Weighted clusters for the spin-1/2 ring-exchange model on the pendant-spin square-octagon lattice, J = (1, 1, 1), K = 0.1

Spins 1/2 sit on the infinite square-octagon lattice with one extra site hanging from every site. Its 2D cell has eight sites (A1 to A4, B1 to B4), and A3(0,−1) is A3 shifted by (0,−1) cells. Each cell's ten bonds form three symmetry classes:
class 1, J₁ = 1: A1–A2, A1–A4, A2–A3, A3–A4 (making squares)
class 2, J₂ = 1: A1–A3(0,−1), A2–A4(−1,0) (making dimers)
class 3, J₃ = 1: A1–B1, A2–B2, A3–B3, A4–B4 (to the pendant sites, making dimers)
H = Σ J Sᵢ·Sⱼ + K Σ R counts each bond once, with K = 0.1 and ħ = 1. Each cell has a term R on the ring A1–A2–A3–A4. It is the cyclic permutation of the four spins plus its inverse. Bound the ground-state energy per site, e.

Bounds are rounded outwards (lower ones down, upper ones up). Unless stated otherwise, gaps and percentages come from the printed numbers.

Let c₁, c₂, c₃ be the means of ⟨S·S⟩ over each class and r that of ⟨R⟩ over the rings. Then e = 0.5 c₁ + 0.25 c₂ + 0.5 c₃ + 0.0125 r. One bond has S·S = −3/4, 1/4 at total spin 0, 1, with levels −0.75, 0.25. R lies between −2 and 2. Term by term, e ≥ −(5/4) × 0.75 − (1/8) × 0.2 = −0.9625.

Any state bounds e from above. These repeat a unit along the given cell vectors, perhaps with commuting or disjoint gates on top, so that interval arithmetic can evaluate them on the infinite lattice.
optimized unit | repeated by | e ≤
16 unentangled spins | (1,1) (1,−1) | −0.3125 + 10⁻⁶
one 16-site cluster | (1,1) (1,−1) | −0.4410
one 16-site cluster joined by three 4-site gates | (1,1) (1,−1) | −0.4539

For Anderson's cluster bound, spread one cell's total couplings, 4 for c₁, 2 for c₂, 4 for c₃ and 0.1 for r, over the matching terms in a cluster, to make an operator W. Averaged over its symmetry copies, ⟨W⟩ = 8e in the ground state, so e ≥ λ/8 for its lowest eigenvalue λ. The weights can be tuned, and other terms added with weights that cancel over equivalent places, since neither changes that average. These are five of 38 clusters tried with tuned weights, each the best trade-off of bound and simplicity in its size range, except III, picked as a weaker contrast:
I, a class-1 bond with its six neighbours: A1, A2, A3, A4, B1, B2, A3(0,−1), A4(−1,0)
II, a class-1 square with six of its eight neighbours: A1, A2, A3, A4, B2, B4, B1, B3, A1(0,1), A3(0,−1)
III, a class-2 bond with four of its six neighbours and four further sites: A1, A3(0,−1), A2, A4, A2(0,−1), A4(0,−1), A3, A1(0,−1), B3, B1(0,−1)
IV, a class-1 square with its eight neighbours and one further site: A1, A2, A3, A4, B2, B4, B1, B3, A2(1,0), A4(−1,0), A1(0,1), A3(0,−1), B2(1,0)
V, a class-1 square with its eight neighbours and four further sites: A1, A2, A3, A4, B1, B2, B3, B4, A1(0,1), A2(1,0), A3(0,−1), A4(−1,0), B1(0,1), B2(1,0), B3(0,−1), B4(−1,0)

The table has certified lower bounds on e, with the number of free weights in brackets. The gap is from a row's best bound to the best trial state's energy, relative to 0.4570, that state's depth below the infinite-temperature energy 0.003125.
cluster | sites | bonds by class | equal weights | tuned weights | added pair terms | added four-site terms | gap | seconds
I | 8 | 4+2+2 | −0.5357 | −0.4891 (2) | −0.4886 (4) | −0.4885 (22) | 7.6% | 0.3
II | 10 | 4+2+4 | −0.4944 | −0.4809 (1) | −0.4770 (5) | −0.4764 (33) | 4.9% | 0.9
III | 10 | 8+1+2 | −0.6144 | −0.6081 (1) | −0.6003 (2) | none free | 32% | 0.2
IV | 13 | 4+4+5 | −0.4873 | −0.4727 (6) | −0.4669 (29) | not run | 2.8% | 2
V | 16 | 4+4+8 | −0.5026 | −0.4694 (1) | −0.4661 (2) | not run | 2.7% | 22
On V, tuned weights close 68% of the gap from −0.5026 and added pair terms 6.8%. The 8 sites of I beat the 10 of III by 0.1118.

Number the sites of IV from 1 to 13. Each row's terms share its weight evenly.
for | terms | equal weight | mean in a ground state of that W | tuned weight
c₁ | 1–2, 2–3 | 2 | −0.284 | 1.6
c₁ | 1–4, 3–4 | 2 | −0.279 | 2.4
c₂ | 1–12, 3–11 | 1 | −0.324 | 0.9
c₂ | 2–10 | 0.5 | −0.341 | 0.3
c₂ | 4–9 | 0.5 | −0.126 | 0.8
c₃ | 1–7, 3–8 | 1.6 | −0.495 | 1.8
c₃ | 2–5 | 0.8 | −0.493 | 0.7
c₃ | 4–6 | 0.8 | −0.554 | 1.3
c₃ | 9–13 | 0.8 | −0.728 | 0.2
r | 1–2–3–4 | 0.1 | −0.028 | 0.1
Equal weights let c₃ be −0.728 on 9–13 but −0.493 on the equivalent 2–5. Tuning gives these two terms the weights 0.20 and 0.70, and both means become −0.547 in a mixture of the tuned W's lowest states. For total Sᶻ = 1/2, 3/2, 5/2, 7/2, 9/2, W's lowest levels are −3.7825, −3.7256, −3.5221, −3.0842, −2.2230, and no other sector goes below the least of them. With these rounded weights, interval Cholesky factorization proves W ≥ −3.7825, so e ≥ −0.4729. The table's −0.4727 comes from a separate certificate, with the weights tuned to seven decimals.

That optimum still tells apart operators that the lattice makes equivalent. Added terms equalize the sets (a), (b) and (c) in turn, each the best of up to four tried, using seven of the 23 further free weights.
set | added terms | mean just before its turn | weight
(a) | S·S on 4–13 | 0.185 | −1.208
(a) | S·S on 5–10 | 0.221 | −0.026
(a) | S·S on 6–9 | 0.211 | 0.774
(a) | S·S on 7–12, 8–11 | 0.218 | 0.46
(b) | S·S on 1–9, 3–9 | 0.161 | −0.032
(b) | S·S on 1–10, 3–10 | 0.184 | 0.256
(b) | S·S on 2–11, 2–12 | 0.182 | 0.197
(b) | S·S on 4–11, 4–12 | 0.148 | −0.421
(c) | S·S on 9–10 | 0.155 | −0.076
(c) | S·S on 11–12 | 0.233 | 0.076
The ten earlier weights are now 1.434, 2.566, 1.002, 0.248, 0.75, 1.693, 0.483, 1.669, 0.155, 0.1. With this rounding, W ≥ −3.7506, so e ≥ −0.4689, a gain of 0.004. With unrounded weights, the three steps bring 59.5%, 30.1% and 10.4% of the gain. The table's −0.4669 comes from a separate certificate, with all 29 free weights tuned to seven decimals.

The best lower bound is the table's entry for V with added pair terms, whose certificate isn't printed. So −0.4661 ≤ e ≤ −0.4539, which is 0.1414 to 0.1536 below the unentangled state's −0.3125. Diagonalizing 16 sites with periods (1,1) (1,−1) gives an uncertified −0.4658.
uncertified mean | optimum of cluster V | best trial state | difference × coefficient in e
c₁ | −0.2444 | −0.2231 | 0.0107
c₂ | −0.2551 | −0.2028 | 0.0131
c₃ | −0.5579 | −0.5806 | −0.0114
r | −0.0911 | −0.1139 | −0.0003
The last column adds up to 0.0121, which differs from cluster V's gap of 0.0122 owing to rounding.

Retuning cluster IV, without added terms, at other values of K gives these bounds, beside its uncertified means:
K | e ≥ | c₁ | c₂ | c₃ | r
−0.5 | −0.5073 | −0.34 | −0.25 | −0.43 | 0.95
−0.3 | −0.4872 | −0.31 | −0.27 | −0.48 | 0.65
−0.1 | −0.4754 | −0.28 | −0.28 | −0.52 | 0.29
0.3 | −0.4794 | −0.24 | −0.28 | −0.55 | −0.44
0.5 | −0.4943 | −0.23 | −0.27 | −0.54 | −0.75
0.9 | −0.5437 | −0.22 | −0.23 | −0.48 | −1.20
Used as a trial state at another K, the original ground state has energy e + (0.125 r)(K − 0.1), which can't be below that row's bound. Since e ≤ −0.4539, K = 0.5 gives r ≥ (−0.4943 + 0.4539)/0.05 ≥ −0.808 and K = −0.3 gives r ≤ (−0.4872 + 0.4539)/(−0.05) ≤ 0.666.